An organic radical with 9 nuclei, in a field

An electron spin 1/2 has H = 60 Sᶻ + Σ A S·I (model values, MHz) with 6 × ²H (I = 1, A = 8) and 3 × ¹⁹F (I = 1/2, A = −50). Bound the lowest energy E at M = Sᶻ + Σ Iᶻ = −5, 0 and 2.

Bounds are rounded outwards (lower ones down, upper ones up), and the pieces' minima and the coefficients in Hψ/ψ are rounded down. Gains and percentages come from the printed bounds.

A star of bonds has no sign problem, so by Perron–Frobenius each group's total spin K is maximal in the lowest state, K = (6, 3/2). Give each a piece A S·K + βSᶻ − μm, with m = Sᶻ + Kᶻ. These sum to H − μM if Σβ = 60 + μ, and then E ≥ μM + the sum of their minima. Their lower Breit–Rabi levels are −A/4 − μm − ½√(A²(K+½)² + 2Aβm + β²), or AK/2 ± β/2 − μm in the stretched states m = ±(K+½). With μ = 0, β = (60, 0) gives E ≥ −55.815 − 37.500 = −93.315 at every M.

Barta's bound is E ≥ min Hψ/ψ for any ψ > 0, with the off-diagonal elements made negative. View a group as 2K qubits with n up, and take ψ = Π zⁿ. To the diagonal energy, flip-flops add −Σ|A|z(2K − n)/2 with the electron up, and −Σ|A|n/(2z) with it down.

M = −5. The basis state Sᶻ = −1/2, Kᶻ = (−3, −3/2) gives E ≤ −(60 − 8×3 + 50×3/2)/2 = −55.5. With μ = −5 the minima are:
  A = 8, β = 72.5, at m = −7/2: −2 − 17.5 − ½√(52² − 4060 + 72.5²) ≥ −50.726
  A = −50, β = −17.5, at m = −2 (stretched): −37.5 + 8.75 − 10 ≥ −38.750
So E ≥ −50.726 − 38.750 + 25 = −64.476. With z = (0.91, 0.75), Hψ/ψ is at least:
  electron up, Σn = 2: −56.43 + 7.64n₁ − 6.25n₂, least at (0, 2): −68.93
  electron down, Σn = 3: −43.5 − 8.396n₁ − 8.334n₂, least at (3, 0): −68.688
So E ≥ −68.93 by Barta. Diagonalizing 7 states certifies [−64.3845, −64.3844], with ⟨Kᶻ⟩ ≈ (−3.44, −1.20).

M = 0. The basis state Sᶻ = −1/2, Kᶻ = (2, −3/2) gives E ≤ −(60 + 8×2 + 50×3/2)/2 = −75.5. With μ = −3 the minima are:
  A = 8, β = 68, at m = 1/2: −2 + 1.5 − ½√(52² + 544 + 68²) ≥ −44.863
  A = −50, β = −11, at m = −2 (stretched): −37.5 + 5.5 − 6 ≥ −38.000
So E ≥ −44.863 − 38.000 = −82.863. With z = (2.3, 1), Hψ/ψ is at least:
  electron up, Σn = 7: −141.9 + 13.2n₁, least at (4, 3): −89.1
  electron down, Σn = 8: −43.5 − 5.74n₁, least at (8, 0): −89.42
So E ≥ −89.42 by Barta. Diagonalizing 8 states certifies [−82.8230, −82.8229], with ⟨Kᶻ⟩ ≈ (1.72, −1.30).

M = 2. The basis state Sᶻ = −1/2, Kᶻ = (4, −3/2) gives E ≤ −(60 + 8×4 + 50×3/2)/2 = −83.5. With μ = −2.6 the minima are:
  A = 8, β = 67, at m = 7/2: −2 + 9.1 − ½√(52² + 3752 + 67²) ≥ −45.210
  A = −50, β = −9.6, at m = −2 (stretched): −37.5 + 4.8 − 5.2 ≥ −37.900
So E ≥ −45.210 − 37.900 − 5.2 = −88.31. With z = (3.6, 1), Hψ/ψ is at least:
  electron up, Σn = 9: −204.3 + 18.4n₁, least at (6, 3): −93.9
  electron down, Σn = 10: −43.5 − 5.112n₁, least at (10, 0): −94.62
So E ≥ −94.62 by Barta. Diagonalizing 8 states certifies [−88.3001, −88.3000], with ⟨Kᶻ⟩ ≈ (3.83, −1.38).

Each bound's distance from the upper end of E's enclosure, relative to that end's gain below the basis state. The last two bounds optimize a log ψ that is quadratic in the n's:
M | gain | pieces | Barta | quadratic, lower | quadratic, upper
−5 | 8.8844 | 1.0% | 51% | −64.420 (0.40%) | −64.3843 (<0.01%)
0 | 7.3229 | 0.55% | 90% | −82.8256 (0.037%) | −82.8229 (<0.01%)
2 | 4.8 | 0.21% | 132% | −88.3028 (0.058%) | −88.2998 (<0.01%)